Band bottom of a hexagonal array of quantum dots with space group P3̄m1

A particle in the infinite continuum has H = −∇²/(4π²) + V. The cell is spanned by two unit vectors 120° apart and a perpendicular one of length 0.8. With centres in fractional coordinates, V = −3 in balls of radius 0.25 centred at (1/3, 2/3, 0.35) and (2/3, 1/3, 0.65); and V = 0 elsewhere. Bound its least energy E₀.

Bounds are rounded outwards (lower ones down, upper ones up), and each term in a sum's upper bound is rounded up. Percentage widths come from the printed numbers.

The balls fill f = 2×(4π/3)×0.25³/(0.8×√3/2) ≈ 0.188937 of the cell. So ⟨V⟩ ≈ −0.56681, its variance is σ² ≈ 1.379, and −3 ≤ E₀ ≤ −0.566. Wave vectors are listed in the reciprocal basis, so exp(2πi G·r) is periodic for integers G = (h, j, l), and |G|² = (4/3)[h² + hj + j² + 1.171875l²]. The ground state is periodic, and every wave but the constant has kinetic energy t = |G|² ≥ 4/3. Temple's bound fails, since 4/3 − 3 doesn't exceed ⟨V⟩. Capping all those t at 4/3 lowers H to 4/3 + V minus 4/3 times the projector on the constant. So E is a lower bound if 4/3 + V − E is positive, with harmonic mean at least 4/3. At E = −2.038 that mean is 1/(0.188937/(4/3 − 0.962) + 0.811063/(4/3 + 2.038)) ≈ 1.3344.

The Fourier coefficients are V(G) = V f F S, where F = 3(sin x − x cos x)/x³ at x = 2π|G| × radius, and S is the mean of exp(−2πi G·r) over the centres. Let w sum |V(G)|² over a set of equivalent G, so that by Parseval the w total σ². Off the constant, H ≥ t − 3, so by the Schur complement any E below −5/3 with Σ w/(t − 3 − E) ≤ ⟨V⟩ − E is a lower bound. Try E = −1.958, with F and w calculated from unrounded values:

G | count | t | x | F | S | w | w/(t − 1.042) ≤
(1, 0, 0) | 6 | 4/3 | 1.81 | 0.707 | −0.5 | 0.24116 | 0.8278
(0, 0, 1) | 2 | 1.5625 | 1.96 | 0.664 | −0.588 | 0.097855 | 0.1881
(1, 0, 1) | 6 | 139/48 | 2.67 | 0.446 | −0.407 | 0.0633 | 0.0342
(0, 1, 1) | 6 | 139/48 | 2.67 | 0.446 | 0.995 | 0.3785 | 0.2042
(1, 1, 0) | 6 | 4 | 3.14 | 0.304 | 1 | 0.1781 | 0.0603
(2, 0, 0) | 6 | 16/3 | 3.63 | 0.172 | −0.5 | 0.0143 | 0.0034
(1, 1, 1) | 12 | 5.5625 | 3.70 | 0.153 | −0.588 | 0.0313 | 0.0070
(0, 0, 2) | 2 | 6.25 | 3.93 | 0.103 | −0.309 | 0.000645 | 0.0002

The remaining 0.374, or 27% of σ², has t ≥ 331/48 and adds at most 0.0639. The total, 1.3891, is under ⟨V⟩ − E ≥ 1.3911, so E₀ ≥ −1.958, which beats −2.038.

In real space, cut out a ball of radius 0.312 around each dot, with a free (Neumann) wall, which can only lower the energy. These don't overlap, and H ≥ 0 between them. At E = −1.802 the radial solution sin(qr)/r has q ≈ 6.8771, no node, and u′/u ≈ −5.029 at r = 0.25. The outer solution, with decay rate 8.434 and no slope at the wall, has the lower value −5.031 there. Joined, they make a positive u with Hu ≥ Eu, so E₀ ≥ −1.802, which is better than −1.958.

Now keep all waves below t = Λ, and write [g] for a function's matrix in them. Schur's bound subtracts ([V²] − [V]²)/(Λ − 3 − E) from [V]. Capping the kinetic energy at Λ replaces [V] by [1/(Λ + V − E)]⁻¹ − Λ + E, since a positive g is at least [1/g]⁻¹. Either way, E is a lower bound if t plus that matrix has no eigenvalue below E.

waves | Λ | Ritz (upper) | Schur | capped | width/(⟨V⟩ − E₀) | time
1 | 4/3 | −0.56 | −2.42 | −2.04 | 214% | 5 ms
21 | 4 | −1.05 | −1.64 | −1.41 | 52% | 6 ms
47 | 6.90 | −1.220 | −1.356 | −1.320 | 14% | 9 ms
149 | 14.1 | −1.244 | −1.284 | −1.279 | 5.1% | 37 ms
393 | 26.9 | −1.254 | −1.267 | −1.267 | 1.9% | 0.3 s
977 | 148/3 | −1.2571 | −1.2618 | −1.2617 | 0.67% | 2.7 s

So −1.2617 ≤ E₀ ≤ −1.2571. The table's percentages take ⟨V⟩ − E₀ as 0.69029. From 149 waves on, the width falls about as Λ^−1.6. The Ritz state has kinetic energy 0.74, and 67% of its weight in the balls, which fill 19%.

Second-order perturbation theory has Σw/t ≈ 0.1809 + 0.0626 + 0.0219 + 0.1307 + 0.0445 + 0.0027 + 0.0056 + 0.0001, plus at most 0.0543. Its energy, in [−1.071, −1.015], is provably too high.

At other strengths:

V scaled by | ⟨V⟩ | capped, one wave | E₀ from 393 waves
−1 | 0.567 | 0.182 | [0.2955, 0.2993]
0.25 | −0.142 | −0.232 | [−0.1758, −0.1751]
1 | −0.567 | −2.038 | [−1.267, −1.254]
4 | −2.267 | −10.943 | [−9.253, −9.178]